The order of the low levels of He₃⁴⁺ (equilateral triangle, R = 0.8 bohr)

Two electrons move in the continuum around fixed nuclei: He(1), He(2) and He(3) form an equilateral triangle of side R, where R = 0.8. In atomic units Ĥ = h₁ + h₂ + 1/r₁₂, with h = −∇²/2 − 2/r_He(1) − 2/r_He(2) − 2/r_He(3). Energies omit the nuclear repulsion, 3·4/0.8 = 15. The point group is D3h, with He(1) at (0.46, 0, 0), He(2) at (−0.23, 0.40, 0) and He(3) at (−0.23, −0.40, 0). Levels are numbered 1¹A₁′, 2¹A₁′, … in each sector. How much of their order can be proved?

Bounds are rounded outwards (lower ones down, upper ones up). Gaps come from the printed numbers.

The states of h below −0.84 are counted by the eigenvalues above 1 of its Birman–Schwinger kernel. Expanding that in 1950 Sturmians, with a bound on the rest, shows that eigenvalue number 31 is at most 0.946, so there are only 30: 7×a₁′ + 6×e′ + 4×a₂″ + 3×e″ + a₂′. Gaussian orbitals |i⟩ approximate those, and 2×e′ + e″ + 2×a₁′ + a₂″ more allow for correlation. Bounds on their residuals prove h ≥ Σ eᵢ|i⟩⟨i| − 0.84(1 − P), where P projects on all 39. These are the main ones used below, with their radius about the centre of charge and their e:

orbital | √⟨r²⟩ | e
1a₁′ | 0.631 | −7.862
1e′ | 0.939 | −4.576
1a₂″ | 1.18 | −3.532
2a₁′ | 1.68 | −2.869
2e′ | 1.8 | −2.134
1e″ | 1.9 | −1.945
3e′ | 2.3 | −1.938
3a₁′ | 2.0 | −1.927
2a₂″ | 2.6 | −1.706
4a₁′ | 3.3 | −1.469

Without repulsion a configuration has its bare energy, the sum of its e. A state with an electron outside P is only known to lie above −7.862 − 0.84 = −8.702, a ceiling on every bound from these orbitals. Bazley's projection restores part of the repulsion: by Cauchy–Schwarz, 1/r₁₂ is at least the operator that is (Q r₁₂ Q)⁻¹ on a set Q of configurations and 0 elsewhere, so that replacement lowers every level. Here Q holds all 1521 products, and the true Ĥ in the same space gives upper bounds (24 s). Each gap is relative to the level's distance below the one-electron ion at −7.861.

level | leading configuration (uncertified) | its bare energy | lower | upper | gap
1¹A₁′ | (1a₁′)² 98% | −7.862 − 7.862 = −15.724 | −14.295 | −14.215 | 1.3%
1³E′ | 1a₁′ 1e′ 99% | −7.862 − 4.576 = −12.438 | −11.498 | −11.480 | 0.50%
1¹E′ | 1a₁′ 1e′ 96% | −7.862 − 4.576 = −12.438 | −11.146 | −11.057 | 2.8%
1³A₂″ | 1a₁′ 1a₂″ 98% | −7.862 − 3.532 = −11.394 | −10.551 | −10.536 | 0.56%
1¹A₂″ | 1a₁′ 1a₂″ 96% | −7.862 − 3.532 = −11.394 | −10.407 | −10.362 | 1.8%
1³A₁′ | 1a₁′ 2a₁′ 98% | −7.862 − 2.869 = −10.731 | −10.080 | −10.071 | 0.41%
2¹A₁′ | 1a₁′ 2a₁′ 95% | −7.862 − 2.869 = −10.731 | −9.993 | −9.958 | 1.7%
2³E′ | 1a₁′ 2e′ 86% | −7.862 − 2.134 = −9.996 | −9.399 | −9.377 | 1.5%
2¹E′ | 1a₁′ 2e′ 91% | −7.862 − 2.134 = −9.996 | −9.381 | −9.349 | 2.2%
3³E′ | 1a₁′ 3e′ 86% | −7.862 − 1.938 = −9.800 | −9.283 | −9.265 | 1.3%
3¹E′ | 1a₁′ 3e′ 91% | −7.862 − 1.938 = −9.800 | −9.255 | −9.224 | 2.3%
1³E″ | 1a₁′ 1e″ 95% | −7.862 − 1.945 = −9.807 | −9.247 | −9.227 | 1.5%
1¹E″ | 1a₁′ 1e″ 94% | −7.862 − 1.945 = −9.807 | −9.243 | −9.220 | 1.7%
2³A₁′ | 1a₁′ 3a₁′ 95% | −7.862 − 1.927 = −9.789 | −9.234 | −9.212 | 1.6%
3¹A₁′ | 1a₁′ 3a₁′ 94% | −7.862 − 1.927 = −9.789 | −9.230 | −9.205 | 1.9%
2³A₂″ | 1a₁′ 2a₂″ 94% | −7.862 − 1.706 = −9.568 | −9.116 | −9.104 | 0.97%
2¹A₂″ | 1a₁′ 2a₂″ 88% | −7.862 − 1.706 = −9.568 | −9.084 | −9.059 | 2.1%
3³A₁′ | 1a₁′ 4a₁′ 93% | −7.862 − 1.469 = −9.331 | −8.959 | −8.948 | 1.0%
4¹A₁′ | 1a₁′ 4a₁′ 88% | −7.862 − 1.469 = −9.331 | −8.934 | −8.912 | 2.1%

The same calculation puts every other level at −8.703 or above, so exactly 6·1 + 4·2 + 5·3 + 4·6 = 53 states lie lower, counting each level's spin and spatial degeneracy. The proved order is 1¹A₁′ < 1³E′ < 1¹E′ < 1³A₂″ < 1¹A₂″ < 1³A₁′ < 2¹A₁′ < {2³E′, 2¹E′} < 3³E′ < {3¹E′, 1³E″, 1¹E″, 2³A₁′, 3¹A₁′} < 2³A₂″ < 2¹A₂″ < 3³A₁′ < 4¹A₁′, with overlapping enclosures in braces.

Separate Temple–Lehmann bounds with correlated Gaussians narrow 1¹A₁′ to [−14.22013570, −14.22013253], 1³E′ to [−11.481578, −11.481469], 1¹E′ to [−11.067627, −11.067419], 2³E′ to [−9.3875, −9.3835] and 3³E′ to [−9.2753, −9.2706]. That sharpens the order to 1¹A₁′ < 1³E′ < 1¹E′ < 1³A₂″ < 1¹A₂″ < 1³A₁′ < 2¹A₁′ < 2³E′ < 2¹E′ < 3³E′ < {3¹E′, 1³E″, 1¹E″, 2³A₁′, 3¹A₁′} < 2³A₂″ < 2¹A₂″ < 3³A₁′ < 4¹A₁′.

Where one configuration makes up at least half of both a triplet and a singlet of the same symmetry, the best of these enclosures test Hund's rule. The means are those of the pure configuration in each spin:

configuration | levels | ⟨r₁₂⟩ | ⟨1/r₁₂⟩ | singlet − triplet | lower level
1a₁′ 1e′ | 1³E′, 1¹E′ | 1.18, 0.897 | 0.981, 1.50 | [0.413842, 0.414159] | triplet
1a₁′ 1a₂″ | 1³A₂″, 1¹A₂″ | 1.31, 1.16 | 0.889, 1.12 | [0.129, 0.189] | triplet
1a₁′ 2a₁′ | 1³A₁′, 2¹A₁′ | 1.69, 1.65 | 0.686, 0.834 | [0.078, 0.122] | triplet
1a₁′ 2e′ | 2³E′, 2¹E′ | 1.80, 1.79 | 0.667, 0.721 | [0.0025, 0.0385] | triplet
1a₁′ 3e′ | 3³E′, 3¹E′ | 2.19, 2.18 | 0.550, 0.611 | [0.0156, 0.0513] | triplet
1a₁′ 1e″ | 1³E″, 1¹E″ | 1.91, 1.90 | 0.617, 0.640 | [−0.016, 0.027] | undecided
1a₁′ 3a₁′ | 2³A₁′, 3¹A₁′ | 1.92, 1.91 | 0.614, 0.636 | [−0.018, 0.029] | undecided
1a₁′ 2a₂″ | 2³A₂″, 2¹A₂″ | 2.54, 2.52 | 0.486, 0.540 | [0.020, 0.057] | triplet
1a₁′ 4a₁′ | 3³A₁′, 4¹A₁′ | 3.12, 3.11 | 0.398, 0.443 | [0.014, 0.047] | triplet